Ground-state phase diagram of the hard-core lattice gas on the chain

The infinite chain has a site at every integer x, and R is the distance between two sites. Each site has an occupation n = 0 or 1, and H = Σ V nᵢnⱼ − Σ μ nᵢ, counting each pair once, with couplings labelled by symmetry class. No two particles may form a pair of class 1.

class | R² | example | pairs per site
1 | 1 | 0 to 1 | 1
2 | 4 | 0 to 2 | 1
3 | 9 | 0 to 3 | 1
4 | 16 | −3 to 1 | 1

Bound the ground-state energy per site, E₀, for all real V₂, V₃, V₄ and μ.

With spatial averages θ = ⟨n⟩ and P = ⟨nᵢnⱼ⟩, the energy per site is E = −μθ + V₂P₂ + V₃P₃ + V₄P₄. An inequality that holds in every state of a small cluster can be averaged over all the cluster's symmetry images. That makes it a linear constraint on these moments in any configuration, periodic or not. Below, a, b, c, … are the values on a cluster's sites, in order, and brackets give the classes of their pairs.

On the straight row a at 0, b at 1, c at 3 [ab excluded; bc in class 2; ac in 3], the integer N = a+b−c has ⟨N⟩ = θ and ⟨N²⟩ = 3θ − 2P₂ − 2P₃, so N(N−1) ≥ 0 gives L₁ = θ − P₂ − P₃ ≥ 0.
On the straight row a at −3, b at 0, c at 1 [bc excluded; ab in 3; ac in 4], (b+c−a)(b+c−a−1) ≥ 0 gives L₂ = θ − P₃ − P₄ ≥ 0.
On the straight row −2, 0, 2 [ab, bc in 2; ac in 4], (a−b+c)(a−b+c−1) ≥ 0 gives L₃ = θ − 2P₂ + P₄ ≥ 0.
On the straight row a at −1, b at 0, c at 1, d at 2 [ab, bc, cd excluded; ac, bd in 2; ad in 3], N = a+b+c+d has ⟨N⟩ = 4θ and ⟨N²⟩ = 4θ + 4P₂ + 2P₃, so (N−1)(N−2) ≥ 0 gives L₄ = 1 − 4θ + 2P₂ + P₃ ≥ 0.
On the straight row a at −1, b at 0, c at 2, d at 3 [ab, cd excluded; bc in 2; ac, bd in 3; ad in 4], N = a+b+c+d has ⟨N⟩ = 4θ and ⟨N²⟩ = 4θ + 2P₂ + 4P₃ + 2P₄, so (N−1)(N−2) ≥ 0 gives L₅ = 1 − 4θ + P₂ + 2P₃ + P₄ ≥ 0.
On the straight row a at −1, b at 0, c at 1, d at 2, e at 3 [ab, bc, cd, de excluded; ac, bd, ce in 2; ad, be in 3; ae in 4], N = a+b+c+d+e has ⟨N⟩ = 5θ and ⟨N²⟩ = 5θ + 6P₂ + 4P₃ + 2P₄, so (N−1)(N−2) ≥ 0 gives L₆ = 1 − 5θ + 3P₂ + 2P₃ + P₄ ≥ 0.

These, with the obvious P₂ ≥ 0, P₃ ≥ 0 and P₄ ≥ 0, enclose a polytope with 8 vertices. As E is linear, its least value at a vertex bounds E₀ from below.

vertex | k with Lₖ = 0 | θ | P₂ | P₃ | P₄ | E
I | 1, 2, 3 | 0 | 0 | 0 | 0 | 0
II | 1, 2, 3, 4, 5 | 1/2 | 1/2 | 0 | 1/2 | (V₂ + V₄ − μ)/2
III | 1, 2, 4, 6 | 1/3 | 0 | 1/3 | 0 | (V₃ − μ)/3
IV | 2, 4, 6 | 1/4 | 0 | 0 | 1/4 | (V₄ − μ)/4
V | 1, 3, 4, 5, 6 | 2/5 | 1/5 | 1/5 | 0 | (V₂ + V₃ − 2μ)/5
VI | 6 | 1/5 | 0 | 0 | 0 | −μ/5
VII | 4, 5, 6 | 1/3 | 1/6 | 0 | 1/6 | (V₂ + V₄ − 2μ)/6
VIII | 3, 5, 6 | 2/7 | 1/7 | 0 | 0 | (V₂ − 2μ)/7

Periodic structures realize these:
I: the empty lattice.
II: particles only where x ≡ 0 mod 2 (2-site cell).
III: particles only where x ≡ 0 mod 3 (3-site cell).
IV: particles only where x ≡ 0 mod 4 (4-site cell).
V: particles only where x ≡ 0, 2 mod 5 (5-site cell).
VI: particles only where x ≡ 0 mod 5 (5-site cell).
VII: particles only where x ≡ 0, 2 mod 6 (6-site cell).
VIII: particles only where x ≡ 0, 2 mod 7 (7-site cell).

As all 8 are realized, the bound is always exact. A realized vertex is a ground state wherever no adjacent vertex (in brackets) is lower, for example:
VI: μ ≥ 0 (I), 5V₃ ≥ 2μ (III), 5V₄ ≥ μ (IV), 5V₂ ≥ 3μ (VIII).
VII: 2V₂ + 2V₄ ≥ μ (II), V₄ + μ ≥ 2V₂ (IV), V₂ + 6V₃ ≥ 5V₄ + 2μ (V), 2μ ≥ V₂ + 7V₄ (VIII).
VIII: 2μ ≥ V₂ (I), 5V₂ + 7V₄ ≥ 3μ (II), 2V₂ + 7V₃ ≥ 4μ (V), 3μ ≥ 5V₂ (VI), V₂ + 7V₄ ≥ 2μ (VII).

The last table starts from the box in which each moment has its own range, and admits the Lₖ by cluster size. It counts the region's vertices and those that a structure realizes. The searches whose results were kept took under 0.01 s, with candidate clusters and inequalities already listed.

inequalities | vertices | realized | relative volume
none | 16 | 1 | 1150
up to 3 sites | 7 | 1 | 84.0
up to 4 sites | 7 | 6 | 1.07
up to 5 sites | 8 | 8 | 1.00